²¹⁴Pb in the g9/2–i11/2–j15/2 shell model with pairing and quadrupole forces, spin 2

²¹⁴Pb is modelled as six neutrons outside an inert ²⁰⁸Pb core, in the finite basis of the orbits 1g9/2, 0i11/2 and 0j15/2 at ε = 0, 0.8 and 1.4 MeV. They interact only through pairing of time-reversed states, with G = 0.1 MeV (so that a J = 0 pair in one orbit gains (j + ½)G), and the force −0.005 MeV·(r₁r₂/b²)² P₂(cos θ₁₂) between distinct nucleons, for oscillator orbitals of length b. Bound E, the lowest of the 3,514 levels with spin I = 2 and either parity.

Bounds are rounded outwards (lower ones down, upper ones up). Gaps come from the printed numbers.

Diagonal elements of the interaction V, in MeV:
g9/2–g9/2, J = 0, 2, 4, 6, 8: −0.57, −0.04, −0.001, 0.03, 0.01
g9/2–i11/2, J = 1…10: −0.07, −0.05, −0.03, −0.01, 0.01, 0.02, 0.04, 0.03, 0.01, −0.04
g9/2–j15/2, J = 3…12: −0.07, −0.05, −0.02, −0.0002, 0.02, 0.04, 0.04, 0.03, 0.003, −0.05
i11/2–i11/2, J = 0, 2, 4, 6, 8, 10: −0.67, −0.05, −0.02, 0.02, 0.04, 0.004
i11/2–j15/2, J = 2…13: −0.07, −0.06, −0.04, −0.02, −0.003, 0.02, 0.03, 0.04, 0.04, 0.03, −0.003, −0.05
j15/2–j15/2, J = 0, 2, 4, 6, 8, 10, 12, 14: −0.89, −0.08, −0.05, −0.02, 0.02, 0.04, 0.04, −0.01
Between J = 0 pairs in g9/2, i11/2, j15/2, V ≈ [−0.57, −0.55, −0.63; −0.55, −0.67, −0.69; −0.63, −0.69, −0.89].

Average over all determinants of (g9/2)⁶. Pair counts times means of the unrounded V are 15·(−0.0035) for g9/2–g9/2. With Σε = 0, this centroid, taken without regard to spin, is −0.05.

H is the sum over 15 pairs of V + (ε₁ + ε₂)/5, whose lowest eigenvalues are at least −1.668 (J = 0⁺), −0.045 (J = 2⁺), −0.002 (J = 4⁺) and 0.012 (J = 8⁺). So E ≥ 15·(−1.668) ≥ −25.02. By Yang's bound one pair state holds at most 6·34/(2·38) = 51/19 pairs, so filling the multiplets gives E ≥ (51/19)·(−1.668) + (234/19)·(−0.045) ≥ −5.04.

Minimizing ⟨H⟩ over two-body density matrices that obey necessary conditions gives a lower bound. Coupled to good angular momentum, the matrix has 91 entries, with ⟨I²⟩ = 6 (which fixes the spin only on average). D, Q and G require ⟨O†O⟩ ≥ 0 for O = aa, a†a† and a†a, and T1 and T2 require ⟨O†O + OO†⟩ ≥ 0 for a†a†a† and a†a†a, in blocks labelled by the rank and parity of O. Where a row's optimum clearly violates a block not yet imposed, one is named.
conditions | blocks, largest size | E ≥ | gap | violated eigenvalue | time
D | 25, 4 | −13.40 | 1351% | G(1⁺): −0.76 | 20 ms
DQ | 50, 4 | −13.40 | 1351% | G(1⁺): −0.76 | 50 ms
DG | 53, 5 | −2.13 | 126% | T2(3/2⁺): −0.27 | 70 ms
DQG | 78, 5 | −2.13 | 126% | T2(3/2⁺): −0.27 | 90 ms
+T1 | 117, 24 | −2.12 | 125% | T2(3/2⁺): −0.16 | 0.7 s
+T2 | 160, 73 | −2.06 | 118% | – | 6 s
From above, diagonalization in the better parity sector (59,774 states, 4 s) gives −0.97. So −2.06 ≤ E ≤ −0.97 MeV, with the lower bound from the +T2 row, whose own certificate isn't printed. Gaps to that upper bound are shares of 0.92 MeV, the trial state's gain below the centroid.

In the trial state, the DQG certificate's squares make up its gap of 1.16 MeV (G 91%, D 9%). Of its 28 G blocks, these matter most. Listed, from unrounded values, are the lowest eigenvalue at the DQ optimum, the MeV lost if the block is dropped, its squares' value in the trial state, and the main transitions in its leading square.
block | eigenvalue | loss | value | transitions
(3⁺) | −0.76 | 0.013 | 0.16 | 97% j15/2→j15/2
(5⁺) | −0.76 | 0.012 | 0.45 | 97% j15/2→j15/2
(7⁺) | −0.76 | 0.011 | 0.12 | 45% j15/2→j15/2, 24% i11/2→i11/2, 17% i11/2→g9/2
(1⁺) | −0.76 | 0.0085 | 0.04 | 65% i11/2→i11/2, 32% j15/2→j15/2

The orbits' occupations (uncertified), and the number of pairs in the fullest J = 0 state:
optimum | g9/2 | i11/2 | j15/2 | pairs
DQ | 1.91 | 2.24 | 1.85 | 9.58
DQG | 4.51 | 0.96 | 0.53 | 2.29
+T1 | 4.43 | 1.01 | 0.56 | 2.31
+T2 | 4.48 | 0.97 | 0.55 | 2.29
diagonalization | 5.05 | 0.63 | 0.32 | 1.14

The lowest level of each of these spins, with the same H, has these two lower bounds and upper bound:
I | DQG | +T2 | E ≤
0 | −2.14 | −2.08 | −2.06
2 | −2.13 | −2.06 | −0.97
4 | −2.10 | −2.02 | −0.89
6 | −2.04 | −1.95 | −0.90
8 | −1.96 | −1.83 | −0.89
10 | −1.85 | −1.68 | −0.41
These figures can't order I = 2 against I = 0. Above the I = 0 level, I = 6 lies at 0.11 to 1.18, I = 4 lies at 0.04 to 1.19 and I = 8 lies at 0.23 to 1.19 MeV, and I = 10 lies above it too. A mixture of the I = 0 and 10 trial states has the same ⟨I²⟩ as I = 2 and an energy of at most −1.97, so no further positivity condition could lift that spin's bound above that energy.